The best order of 5 unequal parallel dipoles in a linear harmonic trap

5 classical particles move on the x axis: 2 of kind A (moment q = 1, trap energy 0.5x²), 2 of kind B (moment q = 3, trap energy 1.5x²) and 1 of kind C (moment q = 4, trap energy 2x²). A pair at distance r adds qq′/r³. Find the order in the ground state, and enclose its energy E₀.

Bounds, including the cost of other orders, are rounded outwards (lower ones down, upper ones up), and the closest rival's energy down and its slack up. Percentages come from the printed bounds.

Clusters first. Write each trap energy as kx²/2. The k total 12, so Lagrange's identity bounds the trap energy below by Σ_pairs kk′r²/24, and each pair can be minimized alone.
pair | number | energy | best r | minimum
AA | 1 | (1/24)r² + 1/r³ | 2.048 | 0.2912
AB | 4 | (1/8)r² + 3/r³ | 2.048 | 0.8735
AC | 2 | (1/6)r² + 4/r³ | 2.048 | 1.1647
BB | 1 | (3/8)r² + 9/r³ | 2.048 | 2.6206
BC | 2 | (1/2)r² + 12/r³ | 2.048 | 3.4941
So E₀ ≥ 15.72. The sum of a triple's three such pair energies has the minimum (certified as below) ABA 2.393 (×2), ACA 2.989 (×1), ABB 5.313 (×2), ACB 6.535 (×4), BCB 12.334 (×1). Each pair lies in 3 triples, and dividing the total by 3 gives E₀ ≥ 18.95. The 5 clusters of 4, divided by 3, give 22.21.

In a fixed order each pair energy is convex in x′ − x, so it lies above its tangent at trial positions, a constant force 3qq′/r⁴. The particles then decouple. With G the net force on one from the others, minimizing kx²/2 − Gx gives E ≥ E_trial − Σ (kx − G)²/(2k) for that whole order. Take ABCBA at −2.87, −1.51, 0, 1.51, 2.87. For each later particle, a row gives the distance, the pair energy and the force on that particle.
A₁ | 1.36, 1.19263, 2.631 | 2.87, 0.16921, 0.177 | 4.38, 0.0357, 0.024 | 5.74, 0.00529, 0.003
B₂ | 1.51, 3.48538, 6.925 | 3.02, 0.32675, 0.325 | 4.38, 0.0357, 0.024
C₃ | 1.51, 3.48538, 6.925 | 2.87, 0.16921, 0.177
B₄ | 1.36, 1.19263, 2.631
particle | G | kx | slack
A₁ | −2.835 | −2.87 | 0.000613
B₂ | −4.643 | −4.53 | 0.00213
C₃ | 0 | 0 | 0
B₄ | 4.643 | 4.53 | 0.00213
A₅ | 2.835 | 2.87 | 0.000613
The rows' pair energies sum to 1.40283 + 3.84783 + 3.65459 + 1.19263, and the trap adds 15.07720. The minimum for ABCBA is therefore in [25.1695, 25.1751].

trial for ABCBA | lower | upper | gap/E₀
equal spacing 1.4 from −2.8, matched to the equilibrium | 21.8 | 25.6 | 15%
equilibrium rounded to 0.1 | 24.93 | 25.20 | 1.1%
equilibrium rounded to 0.01 | 25.1695 | 25.1751 | 0.022%
equilibrium rounded to 0.001 | 25.174555 | 25.174653 | 0.00039%
Measured from the final upper bound, the cluster bounds leave 38%, 25% and 12%.

The closest rival, ABBCA, taken at −2.92, −1.57, −0.16, 1.33, 2.79, has the unbalanced forces 0.016, 0.055, 0.043, −0.111, −0.002, so it can't go below its energy less its slack, 25.616 − 0.003 = 25.613. Certifying all 16 orders (up to reflection) at their equilibria, in interval arithmetic, took 0.04 s.
rank | order | spacings | E, at least
1 | ABCBA | 1.36, 1.51, 1.51, 1.36 | 25.174645
2 | ABBCA | 1.35, 1.41, 1.49, 1.46 | 25.616
3 | AABCB | 1.02, 1.18, 1.48, 1.57 | 26.27
4 | AACBB | 1.03, 1.28, 1.47, 1.46 | 26.31
5 | ABCAB | 1.35, 1.50, 1.18, 1.14 | 26.90
6 | AABBC | 1.02, 1.18, 1.37, 1.51 | 27.14
7 | ABACB | 1.33, 1.09, 1.15, 1.56 | 27.25
8 | ACBAB | 1.45, 1.47, 1.09, 1.13 | 27.46
9 | ACABB | 1.44, 1.15, 1.07, 1.44 | 27.74
10 | ABBAC | 1.34, 1.39, 1.07, 1.18 | 28.08
11 | ABABC | 1.33, 1.08, 1.06, 1.50 | 28.24
12 | BACAB | 1.13, 1.17, 1.17, 1.13 | 28.67
13 | BAACB | 1.10, 0.82, 1.12, 1.55 | 29.46
14 | BABAC | 1.12, 1.07, 1.06, 1.17 | 30.02
15 | BAABC | 1.09, 0.82, 1.04, 1.49 | 30.52
16 | BBAAC | 1.43, 1.03, 0.81, 1.14 | 30.76
The first equilibrium's energy is at most 25.174646. So 25.174645 ≤ E₀ ≤ 25.174646, and the ground state is ABCBA. Any inequivalent order costs at least 0.44 more, about 1.7% of E₀.